SU(2) electrons at fillings 2/5, 4/5 and 11/10 of graphene's N = 1 Landau level, with Yukawa repulsion

Electrons with two degenerate flavours on the infinite plane are confined to graphene's N = 1 Landau level, with ν particles per flux quantum. Lengths are in magnetic lengths ℓ, and energies in e²/ℓ. The pair potential is v(r) = exp(−1.5r)/r, with transform v̂(k) = 2π/√(k² + 2.25). The level's form factor is F = 1 − (1/4)x, with x = k². We bound ε, the least interaction energy per particle less the uniform mean field, over all flavour states, in this projected model.

Bounds are rounded outwards: lower ones and their terms down, and upper ones (the trial states' energies) up. Gaps and percentages come from the printed numbers.

The guiding centres Rⱼ have a structure factor s = ⟨|Σⱼ exp(ik·Rⱼ)|²⟩/N ≥ 0, averaged over angles and without the mean density's peak. Write x = k² and [f] = ∫s f exp(−x/2) dx. A particle has on average aₘ = 2ν − 2(−1)ᵐ + [Lₘ] ≥ 0 partners of relative angular momentum m, with Laguerre's Lₘ(x). Swapping a pair's flavours gives −(−1)ᵐ, so the SU(2) generators' structure factor, also nonnegative, has moments [Lₘ]′ = 3 − (3/2)aₘ for even m and −3 + (1/2)aₘ for odd m. Pairs of holes can't be negative in number either, so aₘ ≥ 12 − 12/ν for odd m and 4 − 4/ν for even m. With U = (1 − (1/4)x)² v̂/(4π), ε = ε₀ + [U]/2, where ε₀ = −½∫U exp(−x/2) dx = −0.136682, rounded down. Since s ≥ 0, any W ≤ U has [W] ≤ [U], and any Y ≥ 0 has [Y] ≥ 0. A certificate is a W whose moment the constraints bound from below. Interval arithmetic proves each inequality for all x > 0.

ν = 2/5.
W = 0.13485L₀ + 0.0555L₁ + 0.0248L₂ + 0.002L₃ = 0.21715 − 0.1111x + 0.0308x²/2 − 0.002x³/6 ≤ U
Y = 0.0001L₀ ≥ 0

x | 0.5 | 1 | 2 | 3.1 | 4 | 7 | 12.9
U | 0.2308 | 0.1560 | 0.0606 | 0.0109 | 0 | 0.0925 | 0.6360
W | 0.1654 | 0.1211 | 0.0539 | 0.0108 | −0.0022 | 0.0797 | 0.6311
Y | 0.0001 | 0.0001 | 0.0001 | 0.0001 | 0.0001 | 0.0001 | 0.0001

So [W] − [Y]′ = 0.204 − 0.4343ν + 0.135a₀ + 0.0555a₁ + 0.0248a₂ + 0.002a₃, and ε ≥ −0.13669 + 0.01514 = −0.12155.

ν = 4/5. No short certificate was found that gains much.

ν = 11/10. No short certificate was found that gains much.

Upper bounds come from Hartree–Fock states with full flavours and one partly filled. Uniform occupation f of a flavour gives its particles fε₀. Three crystals that converged poorly are left out.

State | ν = 2/5 | ν = 4/5 | ν = 11/10
uniform occupation | −0.0546 | −0.1093 | −0.1254
stripes | −0.0878 (period 3.8) | −0.1165 (period 4.3) | −0.1270 (period 4.8)
triangular Wigner crystal | −0.0953 | −0.1185 (of holes) | −0.1272
triangular crystal of 2-particle bubbles | −0.0781 | – | –

Optimized lower bounds follow, first from the pair constraints up to a given m, and last with one group of them left out.

Constraints | ν = 2/5 | ν = 4/5 | ν = 11/10 | Time
s ≥ 0 alone | −0.1367 | −0.1367 | −0.1367 | –
m ≤ 1 | −0.1332 | −0.1367 | −0.1367 | 0.04 s
m ≤ 3 | −0.1213 | −0.1367 | −0.1367 | 0.05 s
m ≤ 5 | −0.1213 | −0.1367 | −0.1367 | 0.08 s
m ≤ 7 | −0.1210 | −0.1367 | −0.1367 | 0.1 s
m ≤ 11 | −0.1204 | −0.1367 | −0.1367 | 0.2 s
m ≤ 15 | −0.1202 | −0.1367 | −0.1367 | 0.2 s
m ≤ 19 | −0.1201 | −0.1367 | −0.1367 | 0.3 s
m ≤ 19 without aₘ ≥ 0 | −0.1367 | −0.1367 | −0.1367 | –
m ≤ 19 without the flavour channel | −0.1211 | −0.1367 | −0.1367 | –
m ≤ 19 without hole pairs | – | – | −0.1367 | –

With gaps relative to the best trial energy:
At ν = 2/5, −0.1201 ≤ ε ≤ −0.0953 (26%); at maximal polarization, the pair constraints of the one partly filled flavour give ε ≥ −0.1184.
At ν = 4/5, −0.1367 ≤ ε ≤ −0.1185 (15%); at maximal polarization, the pair constraints of the one partly filled flavour give ε ≥ −0.1191.
At ν = 11/10, −0.1367 ≤ ε ≤ −0.1272 (7.5%); at maximal polarization, the pair constraints of the one partly filled flavour give ε ≥ −0.1273.

The first amplitudes at the relaxations' optima are uncertified, and 0 means under 0.0005. They're left out for ν = 4/5 and ν = 11/10.

m | 0 | 1 | 2 | 3 | 4 | 5 | 6 | 7
pseudopotential Vₘ | 0.188 | 0.0851 | 0.0420 | 0.0108 | 0.00407 | 0.00179 | 0.000863 | 0.000445
ν = 2/5: aₘ with pair constraints | 0 | 0 | 0 | 0.83 | 3.48 | 1.86 | 0 | 0
in the best trial state | 0 | 0.58 | 0 | 2.01 | 0 | 2.11 | 0 | 1.28